Free energy of a spin-1/2 Heisenberg cluster of seven sites

Quantum spins a, b, c, d, e, f, g of size 1/2 have H = ΣJ S·S′ = a·b + a·c + a·f + a·g − (b·c + c·d + d·e + e·f + e·g + f·g). With ħ and Boltzmann's constant 1, bound F = −T ln Z at T = 1.

Bounds are rounded outwards (lower ones down, upper ones up), and the gaps between them come from the printed numbers.

There are 2⁷ = 128 states. With X = S(S + 1) = 3/4, the means mₙ of Hⁿ over them are m₁ = 0, m₂ = ΣJ²XX′/3 = (4×(3/4)² + 6×(3/4)²)/3 = 15/8 and, with three triangles, abc, afg and efg, m₃ = (2/3)ΣΠ(JX) − ΣJ³XX′/6 = (2/3)(−3×27/64) − (−9/8)/6 = −21/32. Exact integer traces give the next ones as 69/8, −255/32, 13755/256, −39753/512.

Adding angular momenta, a·(b + c + f + g) ≥ −3/2, −c·(b + d) ≥ −1/2, −e·(d + g) ≥ −1/2 and −f·(e + g) ≥ −1/2, so H ≥ −3. Likewise a·(b + c + f + g) ≤ 1, −c·(b + d) ≤ 1, −d·e ≤ 3/4 and −(e·f + e·g + f·g) ≤ 3/4, so H ≤ 7/2.

Z/128 is the mean over the spectrum of φ(x) = exp(−x), whose derivatives alternate in sign. A Gauss, Radau or Lobatto rule replaces the spectrum by a few weighted nodes with the same first K moments. It fixes none, one or both of those two ends as nodes, and the others are the roots of an orthogonal polynomial. By Hermite's remainder it overestimates Z if it has a node at −3, and otherwise underestimates it.
K = 2: Radau gives (5/29) φ(−3) + (24/29) φ(5/8) ≈ 3.463 + 0.443, so F ≥ −6.215.
   Radau gives (98/113) φ(−15/28) + (15/113) φ(7/2) ≈ 1.482 + 0.004, so F ≤ −5.248.
K = 3: Lobatto gives (464/3809) φ(−3) + 0.8169 φ(17/92) + (243/3965) φ(7/2) ≈ 2.447 + 0.679 + 0.002, so F ≥ −5.993.
   Gauss, from the roots of 40x² + 14x − 75, gives 0.4366 φ((−7 − √3049)/40) + 0.5634 φ((−7 + √3049)/40) ≈ 2.068 + 0.169, so F ≤ −5.657.
K = 4: Radau, from the roots of 432x² − 404x − 463, gives (347/4637) φ(−3) + 0.5542 φ(−0.6684) + 0.3710 φ(1.604) ≈ 1.503 + 1.081 + 0.075, so F ≥ −5.830.
   Radau, from the roots of 7424x² + 8428x − 10797, gives 0.31629 φ(−1.9005) + 0.6552 φ(0.7652) + 0.02848 φ(7/2) ≈ 2.116 + 0.305 + 0.001, so F ≤ −5.736.
K = 5: Lobatto, from the roots of 13660x² − 4458x − 16177, gives 0.06447 φ(−3) + 0.4619 φ(−0.9372) + 0.4612 φ(1.264) + 0.01247 φ(7/2) ≈ 1.295 + 1.179 + 0.130 + 0.0004, so F ≥ −5.810.
   Gauss, from the roots of 11104x³ + 8464x² − 48116x − 8583, gives 0.16284 φ(−2.4205) + 0.5681 φ(−0.1743) + 0.2691 φ(1.833) ≈ 1.832 + 0.676 + 0.043, so F ≤ −5.788.
K = 6: Radau, from the roots of x³ − 0.93527x² − 2.7457x + 1.0464, gives 0.052174 φ(−3) + 0.2724 φ(−1.452) + 0.48917 φ(0.3545) + 0.18626 φ(2.033) ≈ 1.048 + 1.164 + 0.343 + 0.024, so F ≥ −5.800.
   Radau, from the roots of x³ + 1.46935x² − 3.53048x − 1.80133, gives 0.12881 φ(−2.5703) + 0.51588 φ(−0.45146) + 0.3489 φ(1.552) + 0.006367 φ(7/2) ≈ 1.6835 + 0.8102 + 0.0739 + 0.0002, so F ≤ −5.795.

Twenty traces took <0.01 s. Gaps are relative to −T ln 128 − F, which is 0.946 at the last row's midpoint.
K | F ≥ | F ≤ | gap
6 | −5.7995 | −5.7950 | 0.48%
7 | −5.79841 | −5.79766 | 0.079%
8 | −5.79799 | −5.79786 | 0.014%
9 | −5.797956 | −5.797940 | 0.0017%
10 | −5.7979477 | −5.7979456 | 0.00022%
11 | −5.79794721 | −5.79794698 | 2.4×10⁻⁵%
For the lower bound at K = 6, the bond-by-bond floor −9/2 gives −5.8059, and the floor −2.95 from a certified diagonalization gives −5.7992.

The susceptibility has χT = tr M²e^(−H/T)/Z, with M = ΣSᶻ. The same rules bound that trace, on the spectrum weighted by M², and it is divided by the opposite bound on Z. The mean of M² over all states is ΣX/3 = 7/4, that of M²H is (2/9)ΣJXX′ = −1/4, and higher powers of H give 97/32, −359/128, 1027/64, −7169/256. With K = 12:
T | F ≥ | F ≤ | χT ≥ | χT ≤
4 | −19.648 | −19.647 | 1.805 | 1.806
2 | −10.189 | −10.188 | 1.856 | 1.857
1 | −5.798 | −5.797 | 1.990 | 1.991
1/2 | −4.039 | −4.038 | 2.377 | 2.378
1/4 | −3.419 | −3.417 | 2.77 | 2.80